Ground-state phase diagram of the Blume–Capel model on the ABC-stacked triangular lattice

The infinite ABC-stacked triangular lattice consists of the integer points (x, y, z) with x − y ≡ z mod 3, with metric R² = x² + xy + y² + 4z². Each site has a spin S = 0 or ±1, and H = Σ J SᵢSⱼ + Σ D Sᵢ², counting each pair once, with couplings labelled by symmetry class.

class | R² | example | pairs per site
1 | 3 | (0,0,0) to (1,1,0) | 3
2 | 5 | (0,0,0) to (1,0,1) | 3

Bound the ground-state energy per site, E₀, for all real J₁, J₂ and D.

With spatial averages Q = ⟨S²⟩ and C = ⟨SᵢSⱼ⟩, the energy per site is E = DQ + 3J₁C₁ + 3J₂C₂. An inequality that holds in every state of a small cluster can be averaged over all the cluster's symmetry images. That makes it a linear constraint on these moments in any configuration, periodic or not. Below, a, b, c, … are the values on a cluster's sites, in order, and brackets give the classes of their pairs.

On the pair a (0,0,0), b (1,1,0) [in class 1], the integer N = a−b has ⟨N⟩ = 0 and ⟨N²⟩ = 2Q − 2C₁, so N(N−1) ≥ 0 gives L₁ = Q − C₁ ≥ 0.
On the equilateral triangle a (2,−1,0), b (0,0,0), c (1,1,0) [all pairs in class 1], ab + ac + bc ≥ −1 in all 3³ states, so L₂ = 1 + 3C₁ ≥ 0.
On the tetrahedron a (2,−1,0), b (0,0,0), c (1,1,0), d (1,0,1) [ab, ac, bc in class 1; ad, bd, cd in 2], a² + b² + c² + 2ab + 2ac − ad + 2bc − bd − cd ≥ 0 in all 3⁴ states, so L₃ = Q + 2C₁ − C₂ ≥ 0.
On the sites of L₃, a² + b² + c² + 2ab + 2ac + ad + 2bc + bd + cd ≥ 0 in all 3⁴ states, so L₄ = Q + 2C₁ + C₂ ≥ 0.
On the tetrahedron a (2,−1,0), b (0,0,0), c (1,1,0), d (1,0,1), add these lines, whose means follow the arrows:
  6d² + a² + b² + c² → 9Q
  2(ab + ac + bc) → 6C₁
  −5(ad + bd + cd) → −15C₂
Over 3⁴ states the least sum is 0, so L₅ = 3Q + 2C₁ − 5C₂ ≥ 0.
On the sites of L₅, add:
  6d² + a² + b² + c² → 9Q
  2(ab + ac + bc) → 6C₁
  5(ad + bd + cd) → 15C₂
Over 3⁴ states the least sum is 0, so L₆ = 3Q + 2C₁ + 5C₂ ≥ 0.
On the sites of L₃, 2d² + ab + ac − 2ad + bc − 2bd − 2cd ≥ −1 in all 3⁴ states, so L₇ = 1 + 2Q + 3C₁ − 6C₂ ≥ 0.
On the sites of L₃, 2d² + ab + ac + 2ad + bc + 2bd + 2cd ≥ −1 in all 3⁴ states, so L₈ = 1 + 2Q + 3C₁ + 6C₂ ≥ 0.
On the sites of L₅, add:
  2d² + a² + b² + c² → 5Q
  2(ab + ac + bc) → 6C₁
  −3(ad + bd + cd) → −9C₂
Over 3⁴ states the least sum is 0, so L₉ = 5Q + 6C₁ − 9C₂ ≥ 0.
On the sites of L₅, add:
  2d² + a² + b² + c² → 5Q
  2(ab + ac + bc) → 6C₁
  3(ad + bd + cd) → 9C₂
Over 3⁴ states the least sum is 0, so L₁₀ = 5Q + 6C₁ + 9C₂ ≥ 0.

These, with the obvious 1 − Q ≥ 0, enclose a polytope with 8 vertices. As E is linear, its least value at a vertex bounds E₀ from below.

vertex | k with Lₖ = 0 | Q | C₁ | C₂ | E
I | 1, 5, 7 | 1 | 1 | 1 | 3J₁ + 3J₂ + D
II | 1, 3, 4, 5, 6, 9, 10 | 0 | 0 | 0 | 0
III | 1, 6, 8 | 1 | 1 | −1 | 3J₁ − 3J₂ + D
IV | 2, 3, 7, 9 | 1 | −1/3 | 1/3 | J₂ + D − J₁
V | 2, 4, 8, 10 | 1 | −1/3 | −1/3 | D − J₁ − J₂
VI | 2, 3, 4 | 2/3 | −1/3 | 0 | (2D − 3J₁)/3
VII | 5, 7, 9 | 2/3 | 1/9 | 4/9 | (J₁ + 4J₂ + 2D)/3
VIII | 6, 8, 10 | 2/3 | 1/9 | −4/9 | (J₁ − 4J₂ + 2D)/3

Periodic structures realize these:
I: S = +1 everywhere.
II: S = 0 everywhere.
III: S = −1 where z ≡ 0 mod 2; otherwise S = +1 (2-site cell).
IV: S = −1 where x + z ≡ 0 mod 2; otherwise S = +1 (2-site cell).
V: S = −1 where y ≡ 0 mod 2; otherwise S = +1 (2-site cell).
VI: S = −1 where y ≡ 0 mod 3; S = +1 for 2; otherwise S = 0 (3-site cell).
VII: S = −1 where y ≡ 0, 1 mod 6; S = +1 for 3, 4; otherwise S = 0 (6-site cell).
VIII: S = −1 where 2x − y + z ≡ 0, 1 mod 6; S = +1 for 3, 4; otherwise S = 0 (6-site cell).

As all 8 are realized, the bound is always exact. A realized vertex is a ground state wherever no adjacent vertex (in brackets) is lower, for example:
II: 3J₁ + 3J₂ + D ≥ 0 (I), 3J₁ + D ≥ 3J₂ (III), J₂ + D ≥ J₁ (IV), D ≥ J₁ + J₂ (V), 2D ≥ 3J₁ (VI), J₁ + 4J₂ + 2D ≥ 0 (VII), J₁ + 2D ≥ 4J₂ (VIII).
III: J₂ ≥ 0 (I), 3J₂ ≥ 3J₁ + D (II), J₂ ≥ 2J₁ (V), 5J₂ ≥ 8J₁ + D (VIII).
IV: 2J₁ + J₂ ≥ 0 (I), J₁ ≥ J₂ + D (II), J₂ ≤ 0 (V), 3J₂ + D ≤ 0 (VI), 4J₁ + J₂ ≥ D (VII).
V: J₁ + J₂ ≥ D (II), 2J₁ ≥ J₂ (III), J₂ ≥ 0 (IV), 3J₂ ≥ D (VI), 4J₁ ≥ J₂ + D (VIII).
VI: 3J₁ ≥ 2D (II), 3J₂ + D ≥ 0 (IV), D ≥ 3J₂ (V).
VII: 8J₁ + 5J₂ + D ≥ 0 (I), J₁ + 4J₂ + 2D ≤ 0 (II), D ≥ 4J₁ + J₂ (IV).
VIII: 4J₂ ≥ J₁ + 2D (II), 8J₁ + D ≥ 5J₂ (III), J₂ + D ≥ 4J₁ (V).

The last table starts from the box in which each moment has its own range, and admits the Lₖ by cluster size. It counts the region's vertices and those that a structure realizes. The searches whose results were kept took 0.2 s.

inequalities | vertices | realized | relative volume
none | 8 | 2 | 6.35
up to 2 sites | 8 | 2 | 4.76
up to 3 sites | 8 | 2 | 2.65
up to 4 sites | 8 | 8 | 1.00